Moment hierarchy for the spin-1/2 XXZ model on the pendant-spin face-centred cubic lattice, J = (1, 1), Δ = 2

Spins 1/2 with Pauli matrices X, Y, Z sit on the infinite face-centred cubic lattice with one extra site hanging from every site. Its 3D cell has two sites (A, B), and A(1,0,0) is A shifted by (1,0,0) cells. Each cell's seven bonds form two symmetry classes:
class 1, J₁ = 1: A–A(1,0,0), A–A(0,1,0), A–A(0,0,1), A–A(1,−1,0), A–A(1,0,1), A–A(0,1,1) (making a connected net)
class 2, J₂ = 1: A–B (to the pendant sites, making dimers)
H = Σ J (XᵢXⱼ + YᵢYⱼ + Δ ZᵢZⱼ) counts each bond once, with Δ = 2. Bound the ground-state energy per site, e.

Bounds and proved ranges are rounded outwards (lower ends down, upper ends up). Gaps and percentages come from the printed numbers.

Let t₁, t₂ be the means of ⟨XX + YY⟩ over each class and z₁, z₂ those of ⟨ZZ⟩ over each class. Then e = 3t₁ + 0.5 t₂ + 6z₁ + z₂. Averaged over spin rotations about z, a bond has ⟨XX⟩ = ⟨YY⟩ = t/2. One bond splits into blocks with ZZ = −1 and 1, with levels −4, 0, 2. Term by term, e ≥ −(7/2) × 4 = −14.0000.

Any state bounds e from above. These repeat a unit along the given cell vectors, perhaps with commuting or disjoint gates on top, so that interval arithmetic can evaluate them on the infinite lattice.
optimized unit | repeated by | e ≤
four unentangled spins | (1,0,0) (1,−1,1) (0,1,1) | −3 + 10⁻⁶
four spins with 14 commuting gates exp(−iθSᶻSᶻ), one a bond, in local axes | (1,0,0) (1,−1,1) (0,1,1) | −3.3095
one 16-site cluster | (2,0,2) (1,−1,−1) (0,2,0) | −3.2092
one 16-site cluster joined by two 4-site gates | (2,0,0) (1,0,2) (1,−2,0) | −3.2593

The matrix ⟨P†Q⟩ over any list of operators is positive semidefinite in every state. A ground state averaged over symmetries keeps its energy, so entries can be equated under translations and 48 point operations, and many vanish or coincide by spin symmetries and time reversal. Optimizing over the remaining entries, or moments, is a semidefinite program, whose dual certificate is verified in interval arithmetic. Lists are centred on A and B, with 1 included, and reach is the sum of an operator's sites' distances from the centre, in bonds. For example, with A, A(1,0,0), B, A(−1,0,0) as sites 0 to 3, the matrix's real part includes
P \ Q | X₀ | X₁ | X₂ | iZ₀Y₂ | iZ₀Y₃
X₀ | 1 | (1/2)t₁ | (1/2)t₂ | (1/2)t₂ | (1/2)t₁
X₁ | (1/2)t₁ | 1 | ⟨X₁X₂⟩ | 0 | 0
X₂ | (1/2)t₂ | ⟨X₁X₂⟩ | 1 | −z₂ | 0
iZ₀Y₂ | (1/2)t₂ | 0 | −z₂ | 1 | ⟨X₁X₂⟩
iZ₀Y₃ | (1/2)t₁ | 0 | 0 | ⟨X₁X₂⟩ | 1

rung | operators added (how many at each centre) | moments | e ≥ | relative gap to −3.3095 | uncertified t₁, t₂, z₁, z₂ | seconds
1 | X, Y, Z to reach 1 (42+6); H's own bond strings to reach 1 (39+3) | 12 | −3.9914 | 21% | −0.33, −1.14, −0.27, −0.83 | <0.1
2 | X, Y, Z to reach 3 (606+204); H's own bond strings to reach 2 (111+3) | 211 | −3.9914 | 21% | −0.33, −1.14, −0.27, −0.83 | 1
3 | other Pauli strings on bonds to reach 2 (222+6) | 266 | −3.4553 | 4.4% | −0.18, −0.79, −0.27, −0.89 | 3
4 | H's own bond strings to reach 3 (399+39) | 544 | −3.4553 | 4.4% | −0.18, −0.79, −0.27, −0.89 | 6

Starting from rung 3's −3.4553, each group of operators is either dropped or extended by one shell:
operators | e ≥ if dropped | next reach (how many) | moments | e ≥ if extended
X, Y, Z | −3.9914 | not run | – | –
H's own bond strings | −3.4553 | 3 (399+39) | 544 | −3.4553
other Pauli strings on bonds | −3.9914 | not run | – | –

Rung 3 raises the −14.0000 found by hand to −3.4553, with a separate certificate that isn't printed. So −3.4553 ≤ e ≤ −3.3095, which is 0.3095 to 0.4553 below the unentangled state's −3. Minimizing and maximizing a mean under rung 3 and e ≤ −3.3095 bounds it too.
symmetry-averaged mean | rung 4, uncertified | best trial state | proved range
t₁ | −0.179 | −0.108 | −0.310 to −0.048
t₂ | −0.788 | −0.471 | −1.352 to −0.147
z₁ | −0.272 | −0.298 | not run
z₂ | −0.893 | −0.965 | −0.994 to −0.625
XX on A–A(1,1,1) (2 steps) | 0.082 | not run | −0.139 to 0.381
XX on A–B(1,0,0) (2 steps) | 0.070 | not run | −0.071 to 0.180
XX on A–B(1,1,1) (3 steps) | −0.061 | not run | −0.335 to 0.227
XX on A–B(1,1,0) (3 steps) | −0.016 | not run | not run

At other values of Δ, rung 3 and a state with commuting gates, its repeating unit and angles chosen afresh for each row, give these bounds, beside the rung's uncertified means:
Δ | e ≥ | e ≤ | relative gap | t₁ | t₂ | z₁ | z₂ | XX on A–A(1,1,1)
0.5 | −2.0593 | −1.8205 | 13% | −0.37 | −1.34 | −0.10 | −0.47 | 0.25
1 | −2.3952 | −2.0141 | 19% | −0.33 | −1.23 | −0.16 | −0.62 | 0.22
1.5 | −2.8653 | −2.6371 | 8.7% | −0.25 | −1.01 | −0.23 | −0.79 | 0.15
2.5 | −4.1114 | −4.0075 | 2.6% | −0.14 | −0.63 | −0.29 | −0.94 | 0.05
3 | −4.8005 | −4.7203 | 1.7% | −0.11 | −0.52 | −0.31 | −0.96 | 0.03
4 | −6.2258 | −6.1708 | 0.89% | −0.09 | −0.38 | −0.32 | −0.98 | 0.02